A trapped particle with a non-parabolic dispersion

(a) A particle in two dimensions has the energy K + 4r², with ħ = 1 and K = 4p⁶ + p⁴, where p is the size of its momentum. Enclose its lowest level, written 4E₀.
(b) As in (a), with K = 8p⁶ + p⁴.

Bounds are rounded outwards (lower ones down, upper ones up). Gaps and percentages come from the rounded numbers as printed.

(a) In momentum space the trap acts as the kinetic energy and K as the potential. Renaming p as r and dividing by 4 gives H = −∇² + V. Here V = r⁶ + r⁴/4. The ground state has no node, so work among radial states. Here ∇²ψ = ψ″ + ψ′/r, with weight r.

For real W(r), integrating ‖ψ′ + Wψ‖² by parts gives H = A†A + U, with A = d/dr + W and U = V + div W − W², where div W = W′ + W/r (it is enough to treat ψ that vanish near r = 0). As A†A ≥ 0, E₀ ≥ inf U, and a number lies under U if the difference can be written with no negative term.

With W = ar, U = r⁶ + r⁴/4 − a²r² + 2a, and inf U is largest near a = 1.39. For W = 3r/2,
  div W = 3 and W² = 9r²/4
  U = r⁶ + r⁴/4 − 9r²/4 + 3
  U − 11/6 = r⁶ + r⁴/4 − 9r²/4 + 7/6 = (r² − 4/5)²(r² + 175/96) + 13r⁴/480 + 2r²/75 ≥ 0
so E₀ ≥ 11/6 > 1.833.

With W = br³ + ar, U = (1 − b²)r⁶ + (1/4 − 2ab)r⁴ + (4b − a²)r² + 2a, and inf U is largest near a = 1.31 and b = 0.600. For W = 5r³/8 + 21r/16,
  div W = 5r²/2 + 21/8 and W² = 25r⁶/64 + 105r⁴/64 + 441r²/256
  U = 39r⁶/64 − 89r⁴/64 + 199r²/256 + 21/8
  U − 13/5 = 39r⁶/64 − 89r⁴/64 + 199r²/256 + 1/40 = (39/64)r²(r² − 7/6)² + (1/32)(r² − 5/6)² + 19/5760 ≥ 0
so E₀ ≥ 13/5 = 2.6.

Upper bound. The mean energy of any trial state is at least E₀. The state ψ = e^(−ar²/2) has ⟨rⁿ⁺²⟩/⟨rⁿ⟩ = (n + 2)/(2a), and kinetic energy a. So ⟨H⟩ = a + 6/a³ + 1/(2a²), which has a minimum near a = 2.12, and a = 2 gives E₀ ≤ 2 + 3/4 + 1/8 = 23/8 = 2.875.

A more flexible state does better. Take ψ = (1 + 4r²/3)φ with φ = e^(−5r²/3), so that ψ′/φ = −40r³/9 − 2r/3. Averaging over the normalized φ², ⟨rⁿ⁺²⟩/⟨rⁿ⟩ = 3(n + 2)/20, so ⟨r²⟩ = 3/10, ⟨r⁴⟩ = 9/50, ⟨r⁶⟩ = 81/500, ⟨r⁸⟩ = 243/1250 and ⟨r¹⁰⟩ = 729/2500. Then
  norm = ⟨16r⁴/9 + 8r²/3 + 1⟩ = 8/25 + 4/5 + 1 = 53/25
  kinetic = ⟨1600r⁶/81 + 160r⁴/27 + 4r²/9⟩ = 16/5 + 16/15 + 2/15 = 22/5
  potential = ⟨16r¹⁰/9 + 28r⁸/9 + 5r⁶/3 + r⁴/4⟩ = 324/625 + 378/625 + 27/100 + 9/200 = 7191/5000
and E₀ ≤ (22/5 + 7191/5000)/(53/25) = 29191/10600 < 2.754.

So 2.600 ≤ E₀ ≤ 2.754, a gap of 5.6% of the zero-point energy. Numerically (uncertified) E₀ ≈ 2.7319. On the same scale the lower bounds 1.833 and 2.600 miss it by 33% and 4.8%, and the upper bounds 2.875 and 2.754 by 5.2% and 0.81%.

(b) Here V = 2r⁶ + r⁴/4.

With W = ar, U = 2r⁶ + r⁴/4 − a²r² + 2a, and inf U is largest near a = 1.62. For W = 3r/2,
  div W = 3 and W² = 9r²/4
  U = 2r⁶ + r⁴/4 − 9r²/4 + 3
  U − 17/8 = 2r⁶ + r⁴/4 − 9r²/4 + 7/8 = (r² − 1/2)²(2r² + 5/4) + (r² − 3/4)² ≥ 0
so E₀ ≥ 17/8 = 2.125.

With W = br³ + ar, U = (2 − b²)r⁶ + (1/4 − 2ab)r⁴ + (4b − a²)r² + 2a, and inf U is largest near a = 1.53 and b = 0.836. For W = 5r³/6 + 23r/15,
  div W = 10r²/3 + 46/15 and W² = 25r⁶/36 + 23r⁴/9 + 529r²/225
  U = 47r⁶/36 − 83r⁴/36 + 221r²/225 + 46/15
  U − 2273/750 = 47r⁶/36 − 83r⁴/36 + 221r²/225 + 9/250 = (r² − 9/10)²(47r²/36 + 2/45) + 17r²/3600 ≥ 0
so E₀ ≥ 2273/750 > 3.030.

Upper bound. The state ψ = e^(−ar²/2) has ⟨rⁿ⁺²⟩/⟨rⁿ⟩ = (n + 2)/(2a), and kinetic energy a. So ⟨H⟩ = a + 12/a³ + 1/(2a²), which has a minimum near a = 2.49, and a = 5/2 gives E₀ ≤ 5/2 + 96/125 + 2/25 = 837/250 = 3.348.

A more flexible state does better. Take ψ = (1 + 5r²/3)φ with φ = e^(−2r²), so that ψ′/φ = −20r³/3 − 2r/3. Averaging over the normalized φ², ⟨rⁿ⁺²⟩/⟨rⁿ⟩ = (n + 2)/8, so ⟨r²⟩ = 1/4, ⟨r⁴⟩ = 1/8, ⟨r⁶⟩ = 3/32, ⟨r⁸⟩ = 3/32 and ⟨r¹⁰⟩ = 15/128. Then
  norm = ⟨25r⁴/9 + 10r²/3 + 1⟩ = 25/72 + 5/6 + 1 = 157/72
  kinetic = ⟨400r⁶/9 + 80r⁴/9 + 4r²/9⟩ = 25/6 + 10/9 + 1/9 = 97/18
  potential = ⟨50r¹⁰/9 + 265r⁸/36 + 17r⁶/6 + r⁴/4⟩ = 125/192 + 265/384 + 17/64 + 1/32 = 629/384
and E₀ ≤ (97/18 + 629/384)/(157/72) = 8095/2512 < 3.223.

So 3.030 ≤ E₀ ≤ 3.223, a gap of 6.0% of the zero-point energy. Numerically (uncertified) E₀ ≈ 3.1909. On the same scale the lower bounds 2.125 and 3.030 miss it by 33% and 5.0%, and the upper bounds 3.348 and 3.223 by 4.9% and 1.0%.